Exactly solvable pieces for the SU(5) Heisenberg model on a bond-depleted face-centred cubic lattice, J = (1, 3/4, 2/3, 1/3)

SU(5) spins, each with five colours, sit on an infinite face-centred cubic lattice with 2/9 of its bonds removed. Its 3D cell has three sites (A1, A2, B), and A2(1,0,0) is A2 shifted by (1,0,0) cells. Each cell's 14 bonds form four symmetry classes:
class 1, J₁ = 1: A1–A2, A1–A2(1,0,0), A1–A2(0,1,0), A1–A2(1,1,0) (making sheets)
class 2, J₂ = 3/4: A1–B, A1–B(−1,1,0), A2–B(−1,0,1), A2–B(0,1,1) (making sheets)
class 3, J₃ = 2/3: B–B(1,0,0), B–B(0,1,0) (making sheets)
class 4, J₄ = 1/3: A1–A1(1,0,0), A1–A1(0,1,0), A2–A2(1,0,0), A2–A2(0,1,0) (making sheets)
H = Σ J Pᵢⱼ counts each bond once, and Pᵢⱼ swaps two sites' colours. Bound the ground-state energy per site, e.

Decimal bounds are rounded outwards (lower ones down, upper ones up). Gaps and percentages come from the printed numbers.

Let pₖ be the mean of ⟨P⟩ over class k. The classes have 4/3, 4/3, 2/3 and 4/3 bonds per site, so e = (4/3)p₁ + p₂ + (4/9)p₃ + (4/9)p₄. An operator inequality on a small piece, averaged over its symmetry copies, constrains p₁, p₂, p₃ and p₄ in any state. Minimizing e under such constraints gives a lower bound. A piece's sites are numbered as listed. The sum C of all swaps within a set equals Σ (column − row) over the boxes of its Young diagram, which has at most five rows, and subsets' diagrams combine by the Littlewood–Richardson rule. Diagrams are given by row lengths, in the order of the C terms.

Single bonds allow −1 ≤ p₁, p₂, p₃, p₄ ≤ 1, so e ≥ −29/9, with the optimum p = (−1, −1, −1, −1).

Stars.
(a) On the six-arm star {A1, A2, B, A2(1,0,0), A2(0,1,0), A2(1,1,0), B(−1,1,0)}, P₁₂+P₁₃+P₁₄+P₁₅+P₁₆+P₁₇ = C(1…7) − C(2…7) has minimum −4, at [2,2,1³] [2,2,1,1] (C = −9, −5) and [3,1⁴] [3,1³] (C = −7, −3), and next −3, for example at [2³,1] [2³] (C = −6, −3). Its bonds 1–2, 1–4, 1–5, 1–6 (class 1) and 1–3, 1–7 (class 2) give 4p₁ + 2p₂ ≥ −4, which the last optimum's −6 violates.
(b) On the eight-arm star {A1, A2, A1(1,0,0), A1(−1,0,0), A1(0,1,0), A1(0,−1,0), A2(1,0,0), A2(0,1,0), A2(1,1,0)}, P₁₂+P₁₃+P₁₄+P₁₅+P₁₆+P₁₇+P₁₈+P₁₉ = C(1…9) − C(2…9) has minimum −4, at [2⁴,1] [2⁴] (C = −12, −8), [3,2,2,1,1] [3,2,2,1] (C = −8, −4), [3,3,1³] [3,3,1,1] (C = −6, −2) and others, and next −3. Its bonds 1–2, 1–7, 1–8, 1–9 (class 1) and 1–3, 1–4, 1–5, 1–6 (class 4) give 4p₁ + 4p₄ ≥ −4, which the last optimum's −8 violates.
(c) The eight-arm star {B, A1, B(1,0,0), B(−1,0,0), B(0,1,0), B(0,−1,0), A1(1,−1,0), A2(1,0,−1), A2(0,−1,−1)} has the levels of (b). Its bonds 1–2, 1–7, 1–8, 1–9 (class 2) and 1–3, 1–4, 1–5, 1–6 (class 3) give 4p₂ + 4p₃ ≥ −4, which the last optimum's −8 violates.
(d) On the ten-arm star {A1, A2, B, A1(1,0,0), A1(−1,0,0), A1(0,1,0), A1(0,−1,0), A2(1,0,0), A2(0,1,0), A2(1,1,0), B(−1,1,0)}, P₁₂+P₁₃+P₁₄+P₁₅+P₁₆+P₁₇+P₁₈+P₁₉+P₁,₁₀+P₁,₁₁ = C(1…11) − C(2…11) has minimum −4, at [3,3,2,2,1] [3,3,2,2] (C = −9, −5), [3³,1,1] [3³,1] (C = −7, −3), [4,2³,1] [4,2³] (C = −7, −3) and others, and next −3. Its bonds 1–2, 1–8, 1–9, 1–10 (class 1), 1–3, 1–11 (class 2) and 1–4, 1–5, 1–6, 1–7 (class 4) give 4p₁ + 2p₂ + 4p₄ ≥ −4, which the last optimum's −10 violates.
By (a), (b), (c) and (d), e = (2/9)(4p₁ + 2p₂) + (1/18)(4p₁ + 4p₄) + (1/9)(4p₂ + 4p₃) + (1/18)(4p₁ + 2p₂ + 4p₄) ≥ −8/9 − 2/9 − 4/9 − 2/9 = −16/9, now at p = (−1, 0, −1, 0).

Simplices gain nothing, as p = (−1, 0, −1, 0) still satisfies the one inequality kept for these pieces: 2p₁ + p₄ ≥ −3, from equal weights on the triangle {A1, A2, A1(0,−1,0)}.

Complete multipartite pieces gain nothing, as p = (−1, 0, −1, 0) still satisfies all 15 inequalities kept for these pieces, which aren't listed here.

Pieces with weighted inner bonds.
(e) On the triangle {A1, A2, A2(1,0,0)}, 2(P₁₂+P₁₃) − P₂₃ = 2C(1…3) − 3C(2,3) has minimum −3, at [1³] [1,1] (C = −3, −1) and [2,1] [2] (C = 0, 1), and next 3, for example at [2,1] [1,1] (C = 0, −1). Its bonds 1–2, 1–3 (class 1) and 2–3 (class 4), counted with their weights, give 4p₁ − p₄ ≥ −3, which the last optimum's −4 violates.
By (a), (c), (d) and (e), e = (11/72)(4p₁ + 2p₂) + (1/9)(4p₂ + 4p₃) + (1/8)(4p₁ + 2p₂ + 4p₄) + (1/18)(4p₁ − p₄) ≥ −11/18 − 4/9 − 1/2 − 1/6 = −31/18, now at p = (−3/4, −1/2, −1/2, 0).

Trial states give upper bounds.
A group of n sites, antisymmetrized in n colours, has P = −1 inside. Between groups of n and m sites with s colours in common, ⟨P⟩ = s/(nm).
Colour {A1, A2, A1(0,−1,0), A2(1,0,0)} with 1,2,3,4, {B, B(−1,0,0), B(0,1,0), B(−1,1,0)} with 1,2,3,5 and {A1(0,0,1), A1(0,1,1), A2(0,1,1), A2(1,1,1)} with 1,2,4,5, and repeat by (2,0,0), (1,0,1) and (0,2,0). Then p₁ = (8 × (−1) + 8 × 3/16)/16 = −13/32, p₂ = 3/16, p₃ = (4 × (−1) + 4 × 1/4)/8 = −3/8 and p₄ = (4 × (−1) + 8 × 3/16 + 4 × 1/4)/16 = −3/32, so e ≤ −9/16 = −0.5625.
Colour {A1, A2, A1(−1,0,0), A2(0,1,0), A2(−1,1,0)} with 1,2,3,4,5 and {B, A1(0,−1,0), B(−1,0,0), B(0,−1,0)} with 1,2,3,4, and repeat by (2,−1,0), (1,1,0) and (1,0,1). Then p₁ = (5 × (−1) + 7 × 1/5)/12 = −3/10, p₂ = (2 × (−1) + 10 × 1/5)/12 = 0, p₃ = (2 × (−1) + 4 × 1/4)/6 = −1/6 and p₄ = (3 × (−1) + 9 × 1/5)/12 = −1/10, so e ≤ −14/27 < −0.5185.
Random colours have e = 29/45, and the first state gains 869/720 on that.

Each row keeps the pieces above it, except in the last column. Gaps run from the exact fractions above to the −9/16 of the first state, relative to that gain.
pieces added | inequalities kept for these pieces (the strongest for each left side) | e ≥ | gap | e ≥ from these and single bonds
single bonds | 8 | −3.2223 | 220% | −3.2223
stars | 27 | −1.7778 | 101% | −1.7778
simplices | 1 | −1.7778 | 101% | −3.2223
complete multipartite pieces | 15 | −1.7778 | 101% | −2.7778
pieces with weighted inner bonds | 97 | −1.7223 | 96% | −2.8948
The last column also rests on:
  4p₂ + 2p₃ + 2p₄ ≥ −6, from equal weights on the complete bipartite graph of 2 + 4 sites {A1, B(−1,0,0), B, A1(−1,0,0), A1(0,−1,0), B(−1,1,0)}
  3p₁ + 4p₄ ≥ −5, from weights 1 (1–3, 1–4, 1–5, 1–6, 2–3, 2–4, 2–5, 2–6) and −1 (1–2) on the 6-site piece {A1, A2, A1(−1,0,0), A1(0,−1,0), A2(1,0,0), A2(0,1,0)}
  for complete multipartite pieces, e = (4/3)p₁ + (1/9)p₂ + (2/9)(4p₂ + 2p₃ + 2p₄) ≥ −4/3 − 1/9 − 4/3 = −25/9
  for pieces with weighted inner bonds, e = p₂ + (4/9)p₃ + (4/19)(4p₁ − p₄) + (28/171)(3p₁ + 4p₄) ≥ −1 − 4/9 − 12/19 − 140/171 = −55/19
Of the inequalities kept in all rows together, 132 aren't printed above, as no bound in the table needs them.

So −1.7223 ≤ e ≤ −0.5625. The first state leaves slack 11/4 in (a), 13/4 in (c), 19/8 in (d) and 47/32 in (e). Multiplied by 11/72, 1/9, 1/8 and 1/18, that is 36%, 31%, 26% and 7% of the gap of 167/144. With e ≤ −9/16, single bonds and the lettered inequalities force −0.800 ≤ p₁ ≤ 0.662.

Varying J₂ alone needs no new inequality. The bound is then a broken line:
J₂ | optimal p | e ≥
0 to 17/30 | (−4/5, 0, −1, −1/5) | −8/5
17/30 to 5/6 | (−3/4, −1/2, −1/2, 0) | −11/9 − (2/3)J₂
5/6 to 2 | (−1/2, −1, 0, 0) | −2/3 − (4/3)J₂